Three qubits on a triangle with Heisenberg exchange, and two modes with transverse coupling

With Pauli matrices X, Y, Z and untruncated oscillators a and b, in units of a's quantum,
H = Z₁ + Z₂ + Z₃ + 0.5(X₁X₂ + Y₁Y₂ + Z₁Z₂ + X₁X₃ + Y₁Y₃ + Z₁Z₃ + X₂X₃ + Y₂Y₃ + Z₂Z₃) + a†a + 0.5b†b + 0.3(X₁ − X₃)(a + a†) + 0.5(X₁ + X₂ + X₃)(b + b†).
Bound the ground energy E from below, by sums of squares and by constraints on the ground state's moments.

Bounds are rounded outwards (lower ones down, upper ones up). Gaps and percentages come from the printed numbers, unless stated otherwise.

H is real and commutes with Z₁Z₂Z₃(−1)^(a†a + b†b) and the relabelling (3 → 1, 1 → 3, a → −a). A Ritz state with up to 24 quanta gives E ≤ −3.5211437, which is S ≈ 1.02 below the uncoupled level at −2.500. Dropping the squares A†A with A = 0.3(X₁ − X₃) + a and 0.5A†A with A = X₁ + X₂ + X₃ + b leaves −1.68 + Z₁ + Z₂ + Z₃ − 0.5(X₁X₂ − Y₁Y₂ − Z₁Z₂ − Y₁Y₃ − Z₁Z₃ + X₂X₃ − Y₂Y₃ − Z₂Z₃) − 0.32X₁X₃, so E ≥ −4.0655, a gap of 0.53 S.

Any other squares A†A may be dropped too, if what remains acts on the qubits alone. Letting A combine a, a†, b, b† and qubit operators of the same symmetry gives −3.5718, closing 91% of that gap. Further terms in A, the best pair first, with the runners-up in brackets:
X₁X₃b and X₁X₃b†: −3.5430, 96% closed (in their place, the pair with Z₁Z₃b would reach about −3.5506 and that with Z₁Z₂Z₃b −3.5557).
Y₁Z₂Y₃b and Y₁Z₂Y₃b†: −3.5372, 97% closed (in their place, the pair with Z₁Z₂Z₃b would reach about −3.5372 and that with Z₂b −3.5378).
(Y₁Y₂Z₃b + Z₁Y₂Y₃b) and (Y₁Y₂Z₃b† + Z₁Y₂Y₃b†): −3.5334, 98% closed (in their place, the pair with (X₁X₂b + X₂X₃b) would reach about −3.5336 and that with (X₁X₂b − X₂X₃b) −3.5347).
(X₁X₂b − X₂X₃b) and (X₁X₂b† − X₂X₃b†): −3.5305, 98% closed (in their place, the pair with (i(Y₁X₂Z₃b − Z₁X₂Y₃b)) would reach about −3.5309 and that with Z₁Z₃b −3.5318).
X₁X₃a and X₁X₃a†: −3.5262, 99% closed (in their place, the pair with Z₁Z₃b would reach about −3.5290 and that with Z₁Z₃a −3.5294).

Pruned and rounded, such a certificate is H = R + Σ Qᵢⱼvᵢ†vⱼ, with Q positive semidefinite and given by its lower triangle:
v = (X₁ − X₃, a),
Q = [0.092; 0.3, 1].
v = (X₁ + X₃, i(Y₁ + Y₃), X₂, iY₂, X₁Z₂ + Z₂X₃, Z₁X₂ + X₂Z₃, X₁Y₂Y₃ + Y₁Y₂X₃, iY₁Y₂Y₃, b, b†),
Q = [0.515; −0.218, 0.204; 0.53, −0.284, 0.581; −0.218, 0.202, −0.283, 0.203; 0.019, −0.074, 0.055, −0.074, 0.042; 0.035, −0.138, 0.102, −0.138, 0.075, 0.143; 0.014, −0.053, 0.039, −0.053, 0.029, 0.054, 0.023; −0.01, 0.009, −0.013, 0.009, −0.003, −0.006, −0.002, 0.002; 0.435, −0.091, 0.399, −0.091, −0.041, −0.076, −0.029, −0.004, 0.453; 0.065, −0.091, 0.101, −0.091, 0.041, 0.076, 0.029, −0.004, 0, 0.047].
Expanding reproduces H's terms with oscillators, for example:
X₁a: 0.3
X₁b: 0.435 + 0.065 = 0.5
X₂b: 0.399 + 0.101 = 0.5
a†a: 1
b†b: 0.453 + 0.047 = 0.5
iY₁b: 0.091 − 0.091 = 0
iY₂b: 0.091 − 0.091 = 0
X₁Z₂b: −0.041 + 0.041 = 0
Z₁X₂b: −0.076 + 0.076 = 0
X₁Y₂Y₃b: −0.029 + 0.029 = 0
What remains is R = −2.871 + 0.356(Z₁ + Z₃) + 0.358Z₂ − 0.136(X₁X₂ + X₂X₃) − 0.1(Y₁Y₂ + Y₂Y₃) + 0.076(Z₁Z₂ + Z₂Z₃) − 0.43X₁X₃ + 0.074Y₁Y₃ + 0.168Z₁Z₃ − 0.128(X₁X₂Z₃ + Z₁X₂X₃) − 0.292X₁Z₂X₃ − 0.126(Y₁Y₂Z₃ + Z₁Y₂Y₃) + 0.19Y₁Z₂Y₃, whose lowest eigenvalue gives E ≥ −3.658. This short version closes 75% of the first gap.

Allowing every A that is linear in the oscillators is the same as minimizing ⟨H⟩ over moments of degree 2 with all ⟨A†A⟩ ≥ 0, and gives −3.52213. An eigenstate also has ⟨[H, O]⟩ = 0, which that optimum violates. Of the most violated cases, these four gain most, with shares from unrounded bounds:
[H, X₁X₂b²] = −X₁b − X₂b − X₁X₂X₃b − X₁X₂b² + 2i(X₁Y₂b² + Y₁X₂b²) + i(X₁Y₂Z₃b² − X₁Z₂Y₃b² + Y₁X₂Z₃b² − Z₁X₂Y₃b²) has the mean −0.022. Imposed alone, it closes 1.2% of what is left.
[H, X₁X₂X₃b] = −0.5(X₁X₂ + X₁X₃ + X₂X₃) − 0.5X₁X₂X₃b + 2i(X₁X₂Y₃b + X₁Y₂X₃b + Y₁X₂X₃b) has the mean −0.0050. Imposed alone, it closes 1.0% of what is left.
[H, X₁X₃b²] = −X₁b − X₃b − X₁X₂X₃b − X₁X₃b² + 2i(X₁Y₃b² + Y₁X₃b²) − i(X₁Y₂Z₃b² − X₁Z₂Y₃b² − Y₁Z₂X₃b² + Z₁Y₂X₃b²) has the mean −0.021. Imposed alone, it closes under 1% of what is left.
[H, X₂b] = −0.5 − 0.5(X₁X₂ + X₂X₃) − 0.5X₂b + 2iY₂b − i(Y₁Z₂b − Z₁Y₂b − Y₂Z₃b + Z₂Y₃b) has the mean 0.0026. Imposed alone, it closes under 1% of what is left.
A ground state has ⟨O†[H, O]⟩ ≥ 0 as well, since O cannot lower its energy. The cases that limit the fourth moments are
O = a²: ⟨0.6(X₁a†²a − X₃a†²a) + 2a†²a²⟩ ≤ 0.
O = ab: ⟨0.5(X₁a†b†a + X₂a†b†a + X₃a†b†a) + 0.3(X₁a†b†b − X₃a†b†b) + 1.5a†b†ab⟩ ≤ 0.
O = b²: ⟨X₁b†²b + X₂b†²b + X₃b†²b + b†²b²⟩ ≤ 0.

In the table O runs over the products whose commutator fits the degree, and ⟨Oᵢ†[H, Oⱼ]⟩ is a positive matrix.
constraints | moments | lower bound | gap/S | time
degree 2: squares | 137 | −3.52213 | 9.7e-4 | 60 ms
and [H, O] | 137 | −3.52151 | 3.6e-4 | 60 ms
and O†[H, O] | 137 | −3.52146 | 3.1e-4 | 0.4 s
degree 4: squares alone | 595 | −3.52213 | 9.7e-4 | 2 s
and O†[H, O] for O = a², ab, b² | 595 | −3.52202 | 8.6e-4 | 2 s
and [H, O] | 595 | −3.52126 | 1.1e-4 | 2 s
and O†[H, O] | 595 | −3.521156 | 1.2e-5 | 60 s
Squares of degree 4 alone gain nothing, as their quartic terms cannot cancel. The solver's residuals are bounded with the ground state's ‖aᵏψ‖ ≤ 0.6ᵏ and ‖bᵏψ‖ ≤ 3ᵏ, which follow from taking those powers for O. Maximizing ⟨H⟩ under the last row's constraints gives E ≤ −3.5211486 with no trial state, which beats the Ritz bound that the gaps are taken from.

With ⟨H⟩ held below the Ritz bound, the sixth row encloses these moments of the equal mixture of ground states:
moment | first row's optimum (uncertified) | proved
⟨Z₁⟩ | −0.353 | [−0.3528, −0.3518]
⟨Z₂⟩ | −0.341 | [−0.3399, −0.3390]
⟨X₁X₂⟩ | 0.874 | [0.8743, 0.8752]
⟨Y₁Y₂⟩ | −0.002 | [−0.0006, −0.0003]
⟨Z₁Z₂⟩ | 0.125 | [0.1226, 0.1235]
⟨X₁X₃⟩ | 0.867 | [0.866, 0.868]
⟨Y₁Y₃⟩ | −0.002 | [−0.0010, −0.0006]
⟨Z₁Z₃⟩ | 0.126 | [0.1242, 0.1251]
⟨X₁a⟩ | −0.012 | [−0.0126, −0.0122]